Rydberg blockade on a 30-site patch of the Lieb lattice, at detuning Δ = 1

30 atoms sit on a square grid of spacing 1 (dots are empty):
  .  .  .  .  1  .  2  .  .  .
  .  .  .  .  3  4  5  6  7  8
  .  .  9  . 10  . 11  .  .  .
 12 13 14 15 16 17 18 19 20  .
  .  .  .  . 21  . 22  .  .  .
  .  .  .  .  . 23 24 25 26  .
  .  .  .  .  .  . 27  .  .  .
  .  .  .  .  . 28 29 30  .  .
A radius of 1.6 blockades 53 pairs. No such pair may be doubly excited. In units of half the Rabi frequency, H = −Σ σˣᵢ − Δk on the allowed configurations, where k counts excited atoms and Δ = 1. Bound the lowest energy E₀.

Bounds, including those on Hψ/ψ, ⟨k⟩ and the cliques' levels, are rounded outwards (lower ones down, upper ones up). Widths come from the printed bounds.

Keeping the blockade only inside the cliques {1,3,4}, {2,5,6}, {7,8}, {9,13,14}, {10}, {11,17,18}, {12}, {15,16,21}, {19,20}, {22,23,24}, {25,26}, {27,29,30}, {28} enlarges the space, which can only lower the energy. Each clique is then a superatom whose drive grows as √size, with lowest level −(1 + √(1 + 4×3))/2 > −2.303, −(1 + √(1 + 4×2))/2 = −2 and −(1 + √(1 + 4×1))/2 > −1.619, so E₀ ≥ −7×2.303 − 3×2 − 3×1.619 = −26.978.

Off-diagonal elements are ≤ 0, so E₀ ≥ min Hψ/ψ for any ψ > 0 (Barta). The N(k) configurations with k excitations leave at most F(k) atoms free to be excited. Take ψ = 0.86ᵏ. Then Hψ/ψ (last column) is lowest for an excited set that leaves the most free:
k | N | F | −k/0.86 − k − 0.86F ≥
0 | 1 | 30 | −25.8
1 | 30 | 28 | −26.25
2 | 382 | 26 | −26.69
3 | 2725 | 24 | −27.13
4 | 12,109 | 22 | −27.58
5 | 35,266 | 20 | −28.02
6 | 68,959 | 18 | −28.46
7 | 91,185 | 15 | −28.04
8 | 80,975 | 12 | −27.63
9 | 47,235 | 9 | −27.21
10 | 17,344 | 7 | −27.65
11 | 3721 | 5 | −28.1
12 | 410 | 3 | −28.54
13 | 18 | 0 | −28.12
So this ψ gives E₀ ≥ −28.54. From above, ψ = 1ᵏ weights the rows by N×1ᵏ ≈ 1, 30, 382, 2725, 12,109, 35,266, 68,959, 91,185, 80,975, 47,235, 17,344, 3721, 410, 18. The unrounded weights give ⟨k⟩ ≥ 7.154, so E₀ ≤ −(1 + 2/1)⟨k⟩ ≤ −21.46.

Now let ψ be any function of k. Barta gives E₀ ≥ −27.76 if every ratio r(k) = ψ(k+1)/ψ(k) has F(k)r(k) ≤ 27.76 − k − k/r(k−1). Rounding each down:
  r(0) = 27.76/30 → 0.9253
  r(1) = (27.76 − 1 − 1/0.9253)/28 → 0.9171
  r(2) = (27.76 − 2 − 2/0.9171)/26 → 0.9068
  r(3) = (27.76 − 3 − 3/0.9068)/24 → 0.8938
  r(4) = (27.76 − 4 − 4/0.8938)/22 → 0.8765
  r(5) = (27.76 − 5 − 5/0.8765)/20 → 0.8527
  r(6) = (27.76 − 6 − 6/0.8527)/18 → 0.8179
  r(7) = (27.76 − 7 − 7/0.8179)/15 → 0.8134
  r(8) = (27.76 − 8 − 8/0.8134)/12 → 0.827
  r(9) = (27.76 − 9 − 9/0.827)/9 → 0.8752
  r(10) = (27.76 − 10 − 10/0.8752)/7 → 0.9048
  r(11) = (27.76 − 11 − 11/0.9048)/5 → 0.9205
  r(12) = (27.76 − 12 − 12/0.9205)/3 → 0.9078
and finally 27.76 − 13 − 13/0.9078 ≈ 0.44 ≥ 0. This is a tridiagonal eigenproblem with squared off-diagonals (k+1)F(k) = 30, 56, 78, 96, 110, 120, 126, 120, 108, 90, 77, 60, 39. Rayleigh's upper bound replaces F(k) by its mean (k+1)N(k+1)/N(k), giving 30, 2²×382/30 ≈ 50.9, 3²×2725/382 ≈ 64.2, 4²×12109/2725 ≈ 71.1, 5²×35266/12109 ≈ 72.8, 6²×68959/35266 ≈ 70.4, 7²×91185/68959 ≈ 64.8, 8²×80975/91185 ≈ 56.8, 9²×47235/80975 ≈ 47.2, 10²×17344/47235 ≈ 36.7, 11²×3721/17344 ≈ 26.0, 12²×410/3721 ≈ 15.9, 13²×18/410 ≈ 7.42.

Barta's and Rayleigh's bounds, each optimized separately, with parameters counted after symmetry and widths relative to the 10.0218 that driving provably gains below −13:
  ψ(k), from the two tridiagonal eigenvalues (13 parameters): [−27.7574, −21.5204], 62%
  a factor per excited atom (28 parameters, 4 s): [−25.5708, −22.9406], 26%
  × a function of k (40 parameters, 5 s): [−25.1294, −22.9456], 22%
  × a factor per free atom (62 parameters, 33 s): [−23.4443, −23.0120], 4.3%
  eigenvector (all 360,360 configurations, 3 s): [−23.0219, −23.0218]

Eigenvectors also give E₀ ≥ −21.0292 at Δ = 0.75 and −25.2178 at 1.25. By concavity in Δ, the ground state's ⟨k⟩ lies between 4(23.0218 − 21.0292) = 7.9704 and 4(25.2178 − 23.0218) = 8.784.